Bounds from concavity in the Kondo–Heisenberg model on the chain at n = 1

Spin-½ electrons move on an infinite one-dimensional lattice. Each site i also has a localized spin ½, labelled i′. The bonds are j–(j+1). Each site has two bonds.

  H = Σ_bonds [−t T_ij + J′ S_i′·S_j′] + Σ_sites J_K S_i·S_i′,

with T_ij = Σ_σ (c†_iσ c_jσ + h.c.) and S_i the spin at i. Here t = 1, J′ = 0.2 and J_K = 0.5. There is n = 1 electron per site, and e is the ground-state energy per site. What do energy bounds at other values of J′ prove about w = ⟨∂H/∂J′⟩ per site, in any ground state at J′ = 0.2?

Bounds on e and w are rounded outwards (lower ones down, upper ones up). Gaps come from the printed numbers.

Here w = ⟨S_i′·S_j′⟩, averaged over equivalent terms. The ground state at J′ = 0.2 is a trial state at any other J′, so e(J′) ≤ e(0.2) + (J′ − 0.2)w. A lower bound at a larger J′ therefore limits w from below, and one at a smaller J′ from above.

Lower bounds come from Anderson's argument. In a symmetry-averaged state equivalent terms have equal means, so one cell of H has the same mean as any cluster operator h with the same total coefficient for each type of term. That mean is at least the lowest level of h over all particle numbers. The coefficients are optimized on the sites 0 1 2, and then on 0 1 2 3 4, there with T_ij and S_i·S_j allowed on further pairs, in 2 s a point. Upper bounds are from matrix-product states of bond dimension up to 56. The gap between the two is given relative to the energy that the upper bound gains over uncorrelated sites, filled at random so as to minimize just the on-site terms.

At J′ = 0.2, with sites numbered from 1 as listed, the coefficients on three sites round to
  h = −(T_12 + T_23)/2 + 0.5 S_2·S_2′ + 0.2(S_1′·S_2′ + S_2′·S_3′)/2.
With 0, 1, 2, … electrons the lowest levels are about −0.10, −0.94, −1.532, −1.532, −1.532, −0.94, −0.10. The proved minimum gives e ≥ −1.5322 ≥ −1.533.

At J′ = 0.4, the coefficients on three sites round to
  h = −(T_12 + T_23)/2 + 0.5 S_2·S_2′ + 0.4(S_1′·S_2′ + S_2′·S_3′)/2.
The levels are about −0.20, −1.00, −1.631, −1.631, −1.631, −1.00, −0.20. The proved minimum gives e ≥ −1.6306 ≥ −1.631.

The table's other lower bounds, including all those on 5 sites, come from separate certificates that are not shown. Unless stated otherwise, what follows uses the better lower bound in each row.
J′ | lower bound, 3 sites | lower bound, 5 sites | upper bound | uncorrelated sites | gap
0 | −1.435 | −1.353 | – | – | –
0.05 | −1.459 | −1.376 | – | – | –
0.1 | −1.484 | −1.398 | −1.338 | −0.375 | 6.2%
0.15 | −1.508 | −1.421 | – | – | –
0.2 | −1.533 | −1.444 | −1.380 | −0.375 | 6.4%
0.3 | −1.582 | −1.490 | – | – | –
0.4 | −1.631 | −1.536 | −1.466 | −0.375 | 6.4%
0.6 | −1.730 | −1.628 | – | – | –
0.8 | −1.829 | −1.721 | – | – | –

The chords from J′ = 0.2 are:
  to 0: w ≤ (−1.380 + 1.353)/0.2 ≤ −0.135
  to 0.05: w ≤ (−1.380 + 1.376)/0.15 ≤ −0.026
  to 0.1: w ≤ (−1.380 + 1.398)/0.1 ≤ 0.180
  to 0.15: w ≤ (−1.380 + 1.421)/0.05 ≤ 0.820
  to 0.3: w ≥ (−1.490 + 1.380)/0.1 ≥ −1.100
  to 0.4: w ≥ (−1.536 + 1.380)/0.2 ≥ −0.780
  to 0.6: w ≥ (−1.628 + 1.380)/0.4 ≥ −0.620
  to 0.8: w ≥ (−1.721 + 1.380)/0.6 ≥ −0.569
So −0.569 ≤ w ≤ −0.135, from J′ = 0.8 and 0. The trial state has −0.424 (uncertified). With three sites the range is −0.749 to 0.275. The short chord to 0.3 is not the best, and over so small a step the gap 0.064 amounts to 0.64 in w.

At J′ = 0.1 the best chords go to 0.8 and 0: w ≥ (−1.721 + 1.338)/0.7 ≥ −0.548 and w ≤ (−1.338 + 1.353)/0.1 ≤ 0.150, against −0.417 in the trial state.
At J′ = 0.4 the best chords go to 0.8 and 0: w ≥ (−1.721 + 1.466)/0.4 ≥ −0.638 and w ≤ (−1.466 + 1.353)/0.4 ≤ −0.282, against −0.429 in the trial state.
These two ranges overlap, so they do not prove that w changes at all. Concavity also fills in the table: e(0.25) is at least the average of −1.444 and −1.490, so at least −1.467, and at most −1.380 + 0.05 × (−0.135) ≤ −1.386.